Free energy of the spin-½ Heisenberg antiferromagnet in a field on the bow-tie lattice with two types of bond at T = 4

The infinite bow-tie lattice has sites A and B in each cell (x,y). With a bare letter meaning cell 0, the bonds of type 1 are the translates of A–A(1,0), A–B and A–B(0,−1); those of type 2 are the translates of A–B(−1,0) and A–B(−1,−1). Each site has Pauli matrices σ = (X, Y, Z), and H is the sum of σᵢ·σⱼ over bonds of type 1, (1/2) σᵢ·σⱼ over bonds of type 2 and −Zᵢ over sites. Bound f = −T ln tr e^(−H/T) per site.

Bounds are rounded outwards (lower ones down, upper ones up). Gaps and their scale Δ come from the printed numbers, and Δ is rounded up.

Cover the lattice with copies of a tile of N sites. The product of their Gibbs states gives Nf ≤ −T ln tr e^(−H_tile/T) + ⟨cut bonds⟩ (Gibbs–Bogoliubov). For a lower bound, put bonds related by H's symmetries in one class, and divide each coupling in the tile by the share of its class that the tiles keep. H is then the mean of that tiling's symmetric images, and as f is concave in H, Nf is at least the scaled tile's free energy.

The tile 1 = A, 2 = B has these levels, with Sᶻ = ΣZᵢ/2.
total spin 0: −3
total spin 1: 1
These are without the field, which adds −2 Sᶻ.
The trace is e^(3/4) + e^(1/4) + e^(−1/4) + e^(−3/4) ≈ 4.652, and the cut bonds add 0.091, so f ≤ −3.0290. It lacks a class of bond, and so gives no lower bound.

The tile 1 = B(0,−1), 2 = A, 3 = B, 4 = A(1,0), repeated by (2,0) and (1,1), has these levels.
total spin 0: −5, −3
total spin 1: −4, −1, 1
total spin 2: 4
These are without the field, which adds −2 Sᶻ.
The trace is e^(3/2) + e^(5/4) + e^(1) + 2e^(3/4) + e^(1/2) + … ≈ 23.504, and the cut bonds add 0.0852, so f ≤ −3.1358. Scaling 1–2, 2–3, 1–4, 2–4, 3–4 by 2 makes the trace 2e^(5/2) + e^(2) + 2e^(3/2) + e^(1) + e^(1/2) + … ≈ 48.92, so f ≥ −3.8902.

The tile 1 = B(0,−1), 2 = A(−1,0), 3 = B(−1,0), 4 = A, 5 = B, 6 = A(1,0), repeated by (3,0) and (1,1), has these levels.
total spin 0: (−11 − 2√7)/2, (−7 − 2√7)/2, (−11 + 2√7)/2, −3/2, (−7 + 2√7)/2
total spin 1: −7.115, −5.603, −3.646, −3.603, −2.687, −1.646, −0.251, 1.749, 3.302
total spin 2: the characteristic polynomial has the factor 8E³ − 12E² − 170E + 183, and the levels are −4.442, 1.053, 3/2, 7/2, 4.889
total spin 3: 13/2
These are without the field, which adds −2 Sᶻ.
With them unrounded, the trace is e^(2.28) + e^(2.11) + e^(2.04) + e^(1.90) + e^(1.78) + … ≈ 119.10, and the cut bonds add 0.1564, so f ≤ −3.1605. Scaling 2–3, 1–4, 3–4, 4–5, 1–6, 5–6 by 2 and 2–4, 4–6 by 3/2 makes the trace e^(4.14) + e^(3.85) + e^(3.35) + e^(3.09) + e^(2.87) + … ≈ 329.3, so f ≥ −3.8647.

These are the bounds from the tiles found to keep the most squared coupling, with times that leave out that search.
N | bonds kept | f ≥ | f ≤ | time
2 | 1 of 5 | – | −3.0290 | 0.01 s
4 | 5 of 10 | −3.8902 | −3.1358 | 0.02 s
6 | 8 of 15 | −3.8647 | −3.1605 | 0.04 s
8 | 12 of 20 | −3.7152 | −3.2343 | 0.07 s
10 | 16 of 25 | −3.6991 | −3.2400 | 0.3 s
12 | 20 of 30 | −3.6335 | −3.2608 | 5 s

Now order the sites by y, then x, then letter. Give each a shield, a few earlier sites, and let h be its bonds to earlier sites plus its field. By strong subadditivity, f is at least the mean over sites of ⟨h⟩ − T[S(site and shield) − S(shield)]. Each term alone is at least −T ln λmax(R), where R is e^(−h/T) traced over the site.
A has the earlier neighbours B(−1,0), A(−1,0), B(0,−1), B(−1,−1), and R spans 2.063 to 3.651. Its shield then grows by B(1,−1).
B has the earlier neighbour A, and R has eigenvalues 2.152, 2.434. Its shield then grows by B(−1,0), B(1,−1), B(0,−1), B(−2,0).
So −2 ln(3.651 × 2.434) gives f ≥ −4.37. The Markov entropy decomposition instead minimizes that mean over density matrices that agree wherever their images under H's symmetries overlap, with shields grown to k sites. Its gap to the best tiling's f ≤ −3.2608 is given relative to Δ = 0.674, the most that the best lower bound lets f lie below −T ln 2.
k | unknown averages | f ≥ | gap/Δ | time
1 | 133 | −3.5594 | 44% | 0.2 s
2 | 133 | −3.5480 | 43% | 0.2 s
3 | 154 | −3.5148 | 38% | 0.2 s
4 | 226 | −3.4811 | 33% | 0.2 s
5 | 997 | −3.4460 | 27% | 3 s

These are some uncertified averages in the density matrices that attain those bounds.
average | k = 1 | k = 2 | k = 5
⟨XX⟩ on A, A(1,0) | −0.197 | −0.213 | −0.207
⟨ZZ⟩ on A, A(1,0) | −0.193 | −0.208 | −0.205
⟨XX⟩ on A, B | −0.268 | −0.273 | −0.241
⟨ZZ⟩ on A, B | −0.255 | −0.259 | −0.227
⟨XX⟩ on A, B(−1,0) | −0.132 | −0.104 | −0.071
⟨ZZ⟩ on A, B(−1,0) | −0.124 | −0.096 | −0.060
⟨Z⟩ on A | 0.064 | 0.062 | 0.058
⟨Z⟩ on B | 0.148 | 0.151 | 0.163
⟨ZZ⟩ on B(−1,0), B(0,−1) | 0.193 | 0.077 | 0.029

With translations as the only lattice symmetry, k = 4 gives −3.4860. For comparison, the high-temperature series −T ln 2 − (25/8)T⁻¹ + (15/8)T⁻² + (199/192)T⁻³ is no bound. It is set beside the bounds on f here.
T | k = 4 ≥ | tiles ≤ | series
16 | −11.296 | −11.230 | −11.278
8 | −5.938 | −5.813 | −5.904
4 | −3.482 | −3.260 | −3.420
2 | −2.531 | −2.188 | −2.350
1 | −2.285 | −1.813 | −0.907